A renormalized lower bound for the spin-1 Ising chain with rhombic anisotropy and biquadratic exchange

Each site n ∈ ℤ has a spin Sₙ of length 1 (ħ = 1), and

H = Σₙ [−SˣₙSˣₙ₊₁ − 0.1 [(Sˣₙ)² − (Sʸₙ)²] − (Sₙ·Sₙ₊₁)²].

Bound the ground-state energy per site, e, by consistent marginals that a matrix-product tensor compresses.

Bounds are rounded outwards (lower ones down, upper ones up). Gaps come from the printed numbers.

Take the matrix-product state with A(+) = [[5, 3], [−3, 0]], A(0) = [[0, 0], [0, 0]] and A(−) = [[5, −3], [3, 0]]. On the entries 11, 12, 22 of a symmetric M, its transfer map M → ΣAMAᵀ is [[50, 0, 18], [0, −18, 0], [18, 0, 0]], with leading eigenvalue 25 + √949 ≈ 55.81. Contracting with the fixed point [[0.756, 0], [0, 0.244]] (shown rounded) on both sides gives ⟨SˣₙSˣₙ₊₁⟩ = 0.00000, ⟨(Sˣₙ)² − (Sʸₙ)²⟩ = 0.62307 and ⟨(Sₙ·Sₙ₊₁)²⟩ = 2.35466, so e ≤ −2.416. Bond dimension χ = 48 gives e ≤ −2.546. The best product state found has −2.100, which puts the correlation energy at about 0.446. Gaps to −2.546, in brackets below, are fractions of that.

Minimizing the energy over density matrices of a window whose left and right marginals agree gives e ≥ −3.393 on 2 sites (190%), −2.677 on 3 (29%), −2.677 on 4 (29%) and −2.588 on 5 (9.4%), the last in 1 s.

Beyond four sites, keep only ω = (1⊗W⊗1)ρ(1⊗W⊗1)ᵀ, of side 9χ², where W sends the inner spins to the product of their matrices: ++ → [[16, 15], [−15, −9]], +0 → [[0, 0], [0, 0]], +− → [[34, −15], [−15, 9]], 0+ → [[0, 0], [0, 0]], 00 → [[0, 0], [0, 0]], 0− → [[0, 0], [0, 0]], −+ → [[34, 15], [15, 9]], −0 → [[0, 0], [0, 0]], −− → [[16, −15], [15, −9]], and so on. If R and L multiply in one more spin's matrix on the right and on the left, the next length's ω′ ⪰ 0 has tr_right ω′ = (1⊗R)ω(1⊗R)ᵀ and tr_left ω′ = (L⊗1)ω(L⊗1)ᵀ. The state is also averaged over the rotation by π about z and the rotation by π about x, which the four-site ρ must respect. The true state meets all these conditions whatever the tensor, so each entry below is a lower bound on e. A column ends when it stalls, closes the gap or grows costly.

sites | side of ρ | the tensor above | a χ = 3 tensor with energy −2.518
6 | 729 | −2.620 (17%), 0.1 s | −2.589 (9.6%), 1 s
8 | 6561 | −2.611 (15%), 0.2 s | −2.573 (6.1%), 3 s
12 | 3¹² | −2.607 (14%), 0.4 s | −2.569 (5.2%), 7 s
16 | 3¹⁶ | −2.607 (14%), 0.6 s | −2.569 (5.2%), 12 s

Compression leaves a gap of 0.023 at best in this table, 1.8 times smaller than the 0.042 of five full sites. A random χ = 2 tensor gives −2.591 (10%) on 12 sites, which beats the tensor above there. Altogether −2.569 ≤ e ≤ −2.546. The lower bound comes from the table's entry for 16 sites and χ = 3, and the upper from the state with χ = 48, by separate certificates that are not printed.

uncertified mean | optimum on 16 sites, χ = 3 | a trial state of large χ
SˣₙSˣₙ₊₁ | −0.1805 | −0.1613
(Sˣₙ)² − (Sʸₙ)² | −0.3069 | −0.4466
(Sₙ·Sₙ₊₁)² | 2.7801 | 2.7521